Moment hierarchy for the mixed-field Ising antiferromagnet on the Pt₃O₄ net, g = 3.5, h = 1.2

Spins 1/2 with Pauli matrices X, Y, Z sit on the infinite Pt₃O₄ net (four- and three-coordinated sites). Its 3D cell has 14 sites (A1 to A6, B1 to B8), and B2(0,1,0) is B2 shifted by (0,1,0) cells. Each cell's 24 bonds are equivalent, with J = 1: A1–B1, A1–B2, A1–B3, A1–B4, A2–B2(0,1,0), A2–B3, A2–B6, A2–B8(0,1,0), A3–B1(0,−1,0), A3–B4, A3–B5, A3–B7, A4–B5, A4–B6, A4–B7(0,1,0), A4–B8, A5–B2, A5–B4(0,0,1), A5–B5(1,0,1), A5–B8(1,0,0), A6–B1, A6–B3(0,0,−1), A6–B6(1,0,−1), A6–B7(1,1,0).
H = Σ J ZᵢZⱼ − h Σ Xᵢ − g Σ Zᵢ counts each bond once, with g = 3.5 and h = 1.2. Bound the ground-state energy per site, e.

Bounds and proved ranges are rounded outwards (lower ends down, upper ends up), and a tiny safety margin can shift even round values. Gaps and percentages come from the printed numbers.

Let z be the mean of ⟨ZZ⟩ over the bonds, x(A), x(B) those of ⟨X⟩ over each letter's sites and m(A), m(B) those of ⟨Z⟩ over each letter's sites. Then e = (12/7)z − (18/35)x(A) − (24/35)x(B) − 1.5 m(A) − 2m(B). Squares give a first bound. Products are symmetrized, so that anticommuting strings cancel, and a string outside H is bounded by ±1.
Call A1 site 0 and B1, B2, B3, B4 sites 1 to 4, with T₁ = Z₀Z₁+Z₀Z₂+Z₀Z₃+Z₀Z₄, T₂ = X₀ and T₃ = Z₀. For V = −1.07 − 0.27 T₁ + 0.65 T₂ + T₃,
  0 ≤ V² = 1.1449 + 0.5778 T₁ − 1.391 T₂ − 2.14 T₃ + 0.0729 T₁² − 0.351 T₁T₂ − 0.54 T₁T₃ + 0.4225 T₂² + 1.3 T₂T₃ + T₃².
On average T₁ = 4z, T₂ = x(A), T₃ = m(A), T₁² ≤ 16, T₁T₂ = 0, T₁T₃ = 4m(B), T₂² = 1, T₂T₃ = 0 and T₃² = 1, so 2.3112 z − 1.391 x(A) − 2.14 m(A) − 2.16 m(B) ≥ −3.7338.
Call B1 site 0 and A1, A6, A3(0,1,0) sites 1 to 3, with T₁ = Z₀Z₁+Z₀Z₂+Z₀Z₃, T₂ = X₀ and T₃ = Z₀. For V = −1.21 − 0.24 T₁ + 0.57 T₂ + T₃,
  0 ≤ V² = 1.4641 + 0.5808 T₁ − 1.3794 T₂ − 2.42 T₃ + 0.0576 T₁² − 0.2736 T₁T₂ − 0.48 T₁T₃ + 0.3249 T₂² + 1.14 T₂T₃ + T₃².
On average T₁ = 3z, T₂ = x(B), T₃ = m(B), T₁² ≤ 9, T₁T₂ = 0, T₁T₃ = 3m(A), T₂² = 1, T₂T₃ = 0 and T₃² = 1, so 1.7424 z − 1.3794 x(B) − 1.44 m(A) − 2.42 m(B) ≥ −3.3074.
Multiplying by 0.3664 and 0.4971 and adding gives e ≥ −3.01218 + R, with the remainder R = 0.00132 z − 0.00463 x(A) − 0.00002 x(B) − 0.00008 m(A) − 0.0056 m(B) (rounded away from zero). Since z ≥ −1, x(A) ≤ 1, x(B) ≤ 1, m(A) ≤ 1 and m(B) ≤ 1, R ≥ −0.01165. So e ≥ −3.0239.

Any state bounds e from above. These repeat a unit along the given cell vectors, perhaps with commuting or disjoint gates on top, so that interval arithmetic can evaluate them on the infinite lattice.
optimized unit | repeated by | e ≤
14 unentangled spins | (1,0,0) (0,1,0) (0,0,1) | −2.6467
14 spins with 24 commuting gates exp(−iθSᶻSᶻ), one a bond, in local axes | (1,0,0) (0,1,0) (0,0,1) | −2.6594
one 16-site and one 12-site cluster | (1,0,0) (0,1,1) (0,1,−1) | −2.6546
one 16-site and one 12-site cluster joined by six 4-site gates | (1,0,0) (0,1,0) (0,0,2) | −2.6604

The matrix ⟨P†Q⟩ over any list of operators is positive semidefinite in every state. A ground state averaged over symmetries keeps its energy, so entries can be equated under translations and 48 point operations, and many vanish or coincide by spin symmetries and time reversal. Optimizing over the remaining entries, or moments, is a semidefinite program, whose dual certificate is verified in interval arithmetic. Lists are centred on A1 and B1, with 1 included, and reach is the sum of an operator's sites' distances from the centre, in bonds. For example, with A1, B1, B2, B3 as sites 0 to 3, the matrix's real part includes
P \ Q | Z₀ | Z₁ | Z₂ | Z₃ | iY₀
Z₀ | 1 | z | z | z | x(A)
Z₁ | z | 1 | ⟨Z₁Z₂⟩ | ⟨Z₁Z₃⟩ | 0
Z₂ | z | ⟨Z₁Z₂⟩ | 1 | ⟨Z₁Z₃⟩ | 0
Z₃ | z | ⟨Z₁Z₃⟩ | ⟨Z₁Z₃⟩ | 1 | 0
iY₀ | x(A) | 0 | 0 | 0 | 1

rung | operators added (how many at each centre) | moments | e ≥ | relative gap to −2.6604 | uncertified z, x(A), x(B), m(A), m(B) | seconds
1 | X, Y, Z to reach 1 (15+12); H's own bond strings to reach 1 (4+3) | 27 | −2.6751 | 0.55% | −0.21, 0.95, 0.37, −0.14, 0.90 | <0.1
2 | X, Y, Z to reach 2 (39+39); H's own bond strings to reach 5 (36+30) | 238 | −2.6666 | 0.23% | −0.22, 0.96, 0.34, −0.19, 0.92 | 0.1
3 | other Pauli strings on bonds to reach 1 (32+24) | 418 | −2.6627 | 0.086% | −0.22, 0.96, 0.33, −0.20, 0.93 | 0.3
4 | products of spins two steps apart to reach 2 (126+108) | 1310 | −2.6622 | 0.068% | −0.22, 0.96, 0.32, −0.20, 0.94 | 2
5 | X, Y, Z to reach 3 (111+93); three-spin products to reach 2 (162+81) | 3831 | −2.6620 | 0.060% | −0.22, 0.97, 0.32, −0.20, 0.94 | 22
Three-spin products live on connected triples.

Starting from rung 4's −2.6622, each group of operators is either dropped or extended by one shell, and the extensions' gains were used to choose rung 5:
operators | e ≥ if dropped | next reach (how many) | moments | e ≥ if extended
X, Y, Z | −2.6624 | 3 (111+93) | 2329 | −2.6621
H's own bond strings | −2.6623 | 7 (84+84) | 2049 | −2.6622
other Pauli strings on bonds | −2.6628 | 3 (96+96) | 2590 | −2.6621
products of spins two steps apart | −2.6627 | not run | – | –
three-spin products | absent | 2 (162+81) | 1780 | −2.6621

Rung 5 raises the −3.0239 worked out above to −2.6620, with a separate certificate that isn't printed. So −2.6620 ≤ e ≤ −2.6604. Diagonalizing 14 sites with periods (1,0,0) (0,1,0) (0,0,1) gives an uncertified −2.6624, which the lower bound rules out for the infinite lattice. Minimizing and maximizing a mean under rung 4 and e ≤ −2.6604 bounds it too.
symmetry-averaged mean | rung 5, uncertified | best trial state | proved range
z | −0.219 | −0.225 | −0.302 to −0.134
x(A) | 0.965 | 0.966 | 0.942 to 0.981
x(B) | 0.321 | 0.315 | not run
m(A) | −0.204 | −0.214 | not run
m(B) | 0.938 | 0.942 | 0.914 to 0.955
ZZ on A1–A2 (2 steps) | 0.057 | not run | 0.015 to 0.113
ZZ on A1–B5 (3 steps) | −0.193 | not run | −0.284 to −0.100
ZZ on A1–B1(0,−1,0) (3 steps) | −0.193 | not run | −0.284 to −0.100
ZZ on A1–A4 (4 steps) | 0.045 | not run | not run
ZZ on A1–A2(1,0,0) (4 steps) | 0.048 | not run | not run

At other values of h, rung 4 and a state with commuting gates, its repeating unit and angles chosen afresh for each row, give these bounds, beside some of the rung's uncertified means:
h | e ≥ | e ≤ | relative gap | x(A) | x(B) | ZZ on A1–A2
0.45 | −2.2990 | −2.2989 | 0.0043% | 0.68 | 0.08 | 0.53
0.7 | −2.3984 | −2.3978 | 0.025% | 0.84 | 0.15 | 0.29
0.95 | −2.5210 | −2.5195 | 0.060% | 0.93 | 0.23 | 0.14
1.45 | −2.8191 | −2.8151 | 0.14% | 0.98 | 0.41 | 0.03
1.7 | −2.9893 | −2.9845 | 0.16% | 0.97 | 0.50 | 0.03
2.2 | −3.3604 | −3.3555 | 0.15% | 0.95 | 0.64 | 0.06